Quantum free energy of scalar vibrations on a three-dimensional net with coordination 6 and 8 at T = 1/4

The infinite net has sites A and B in each cell (r₁,r₂,r₃). The bonds are A–A(1,0,0), A–A(0,0,1), A–B, A–B(0,−1,0), A–B(0,0,−1), A–B(1,−1,−1), B–B(0,0,1) and their translates, where a bare letter means cell 0. Each site has one displacement u, with mass 1. Bonds have energy ½κ(u − u′)², with κ = 1 on every bond. With ħ and Boltzmann's constant 1, bound W, the excess of the quantum over the classical free energy per mode.

Bounds are rounded outwards (lower ones down, upper ones up), and the gaps between them come from the printed numbers. The factor by which the site weights grow is rounded up to a multiple of 1/2.

W is the mean of g = T ln(sinh y/y), y = 2√x, over the eigenvalues x = ω² of D, the matrix of force constants. As a sum of T ln(1 + x/ν²) over Matsubara frequencies ν, g(x) has derivatives of alternating sign. The absolute entries of D map the site weights (3, 2) to (44, 28), at most 15 times as much, so x ≤ 15.

Summing the squares in a row of Dᵏ gives the diagonal of D²ᵏ.
At A, D²: 8² + 8×1² = 72; D⁴: 72² + 2×16² + 2×15² + 2×14² + 2×12² + 4×3² + 6×2² + 18×1² = 6904.
At B, D²: 6² + 6×1² = 42; D⁴: 42² + 2×14² + 2×12² + 2×11² + 2×3² + 4×2² + 18×1² = 2738.

For k = 0, 1, …, the moments mₖ = ⟨xᵏ⟩ begin 1, 7, 57, 508, 4821, 47982, 495918, 5284748. The means of (15 − x)xᵏ begin 8, 48, 347, 2799, 24333, 223812.

A Gauss, Radau or Lobatto rule replaces the spectrum by a few weighted nodes with the same moments up to order K, fixing none, one or both ends of x's range as nodes. The others are the roots of a polynomial that is orthogonal under the weight which vanishes at those ends. The rule integrates a Hermite interpolant of g, whose remainder has one sign, so rules with a node at 0 give lower bounds and the others upper bounds.
K = 1: Lobatto gives (8/15) g(0) + (7/15) g(15), so W ≥ 0.583.
   Gauss gives g(7), so W ≤ 0.734.
K = 2: Radau gives (8/57) g(0) + (49/57) g(57/7), so W ≥ 0.703.
   Radau gives (8/9) g(6) + (1/9) g(15) ≈ 0.5815 + 0.1390, so W ≤ 0.721.
K = 3: Lobatto gives (472/5205) g(0) + 0.85445 g(347/48) + (307/5595) g(15) ≈ 0 + 0.64127 + 0.06867, so W ≥ 0.7099.
   Gauss, from the roots of 8x² − 109x + 307, gives 0.4669 g(3.978) + 0.5331 g(9.647) ≈ 0.2232 + 0.4921, so W ≤ 0.7153.
K = 4: Radau, from the roots of 307x² − 4791x + 16733, gives 0.04153 g(0) + 0.5740 g(5.277) + 0.38445 g(10.329) ≈ 0 + 0.3410 + 0.3723, so W ≥ 0.7133.
   Radau, from the roots of 472x² − 5736x + 13943, gives 0.3533 g(3.360) + 0.62635 g(8.7930) + 0.02038 g(15) ≈ 0.1478 + 0.5414 + 0.0255, so W ≤ 0.7147.
K = 5: Lobatto, from the roots of 13943x² − 196731x + 609150, gives 0.02937 g(0) + 0.46685 g(4.5887) + 0.4926 g(9.521) + 0.011184 g(15) ≈ 0 + 0.24929 + 0.45050 + 0.01400, so W ≥ 0.71379.
   Gauss, from the roots of 695x³ − 14323x² + 85254x − 133427, gives 0.2023327 g(2.4612) + 0.5756497 g(6.99306) + 0.2220176 g(11.1544) ≈ 0.065715 + 0.421678 + 0.226870, so W ≤ 0.71427.
K = 6: Radau, from the roots of 19061x³ − 433551x² + 2973792x − 5879331, gives 0.01568 g(0) + 0.286964 g(3.44605) + 0.53769 g(7.7500) + 0.159663 g(11.5494) ≈ 0 + 0.122476 + 0.424454 + 0.167138, so W ≥ 0.71406.
   Radau, from the roots of 268333x³ − 5091633x² + 27588786x − 38566143, gives 0.160510 g(2.16275) + 0.523496 g(6.35463) + 0.3112226 g(10.45767) + 0.0047714 g(15) ≈ 0.046808 + 0.357384 + 0.304041 + 0.005971, so W ≤ 0.71421.

Gaps are relative to the last row's midpoint, W ≈ 0.714, and some odd K are skipped.
K | W ≥ | W ≤ | gap/W
6 | 0.71406 | 0.71421 | 0.021%
7 | 0.714104 | 0.714158 | 0.0076%
8 | 0.714132 | 0.714151 | 0.0027%
10 | 0.7141402 | 0.7141428 | 0.00036%
12 | 0.71414142 | 0.71414180 | 5.3×10⁻⁵%
These rules and 16 exact moments took 0.09 s. The Wigner–Kirkwood series begins 7/6 − 19/15 + 8128/2835 − 12856/1575 ≈ −5.396, with growing terms. Over a range of T, K = 8 gives:
T | W ≥ | W ≤
1 | 0.274259 | 0.274260
1/2 | 0.478612 | 0.478613
1/4 | 0.714132 | 0.714151
1/8 | 0.91522 | 0.91546
1/16 | 1.05870 | 1.05935

Doubling the mass of every B changes the moments to 1, 11/2, 163/4, 701/2, 52131/16, …, and K = 12 then gives 0.58249737 ≤ W′ ≤ 0.58249783. The reduced isotopic partition-function ratio r per B has ln r = 2(W − W′)/T, so 1.0531487 ≤ ln r ≤ 1.0531555, where Bigeleisen and Mayer's first-order formula gives 2.00.